Barta's bound for the XY model on a triangular prism

For 6 spins 1/2, H = Σ (−SᵢˣSⱼˣ − SᵢʸSⱼʸ) over 9 bonds: 1–2, 1–3, 1–4, 2–3, 2–5, 3–6, 4–5, 4–6, 5–6. Bound the lowest energy E with total Sᶻ = 0, and the step from E to the lowest energy with Sᶻ = 1.

Bounds are rounded outwards (lower ones down, upper ones up) unless marked “about”. Errors and the step's range come from the printed bounds.

Every exchange element is −1/2, though the graph has odd loops, so E ≥ min Hψ/ψ for any ψ > 0 on the 20 configurations with 3 spins down. If a counts antiparallel bonds, ψ = 1 has Hψ/ψ = −0.5a. As a is at most 7 and averages 9×2×3×3/(6×5) = 27/5, −3.5 ≤ E ≤ −2.700.

Take ψ = tᵃ with t = 1.15. Exchanging an antiparallel bond's spins adds −½t^(the change in a) to the diagonal energy. The worst configuration at each a:
a | configurations | down spins of the worst | Hψ/ψ
7 | 6 | {2,3,4} | −½(2 + 4t⁻² + t⁻⁴) ≥ −2.799
5 | 12 | {1,2,4} | −½(2t² + 3) ≥ −2.823
3 | 2 | {1,2,3} | −½(3t⁴) ≥ −2.624
So E ≥ −2.823. Raising t worsens the row a = 5, and lowering it a = 7. Numerically, those values of a hold 52% and 44% of the true state's weight.

For comparison, a star of d bonds with Sᶻ = m has its lowest level at −Δ/4 − ½√((d+1)²/4 + (Δ² − 1)m²) if |m| ≤ (d − 1)/2, where Δ = 0 is the zz coupling. Its polarized states, at Δd/4, lie higher. H is half the sum of the stars of 3 bonds around every site, with the minima −4/4, so E ≥ ½(−6×1) = −3.

The eigenvector certifies −2.80278 ≤ E ≤ −2.80277. Barta's and Rayleigh's bounds, each optimized, with parameters counted after symmetry and errors relative to that upper end:
  tᵃ (1 parameter): −2.814 (0.40%) and −2.80210 (0.024%)
  a factor per bond (2 parameters): −2.80278 (<0.001%) and −2.80277 (<0.001%)
  + pairs at distance 2 (2 parameters): −2.80278 (<0.001%) and −2.80277 (<0.001%)
Rayleigh's best t is about 1.153, and at its unrounded value Barta's bound is about −2.83.

With 2 spins down, such functions give [−2.481195, −2.481194]. So by them alone the step lies between −2.481195 + 2.80277 = 0.321575 and −2.481194 + 2.80278 = 0.321586. That sector's eigenvector certifies [−2.481195, −2.481194], and the two eigenvectors put the difference in [0.321575, 0.321586].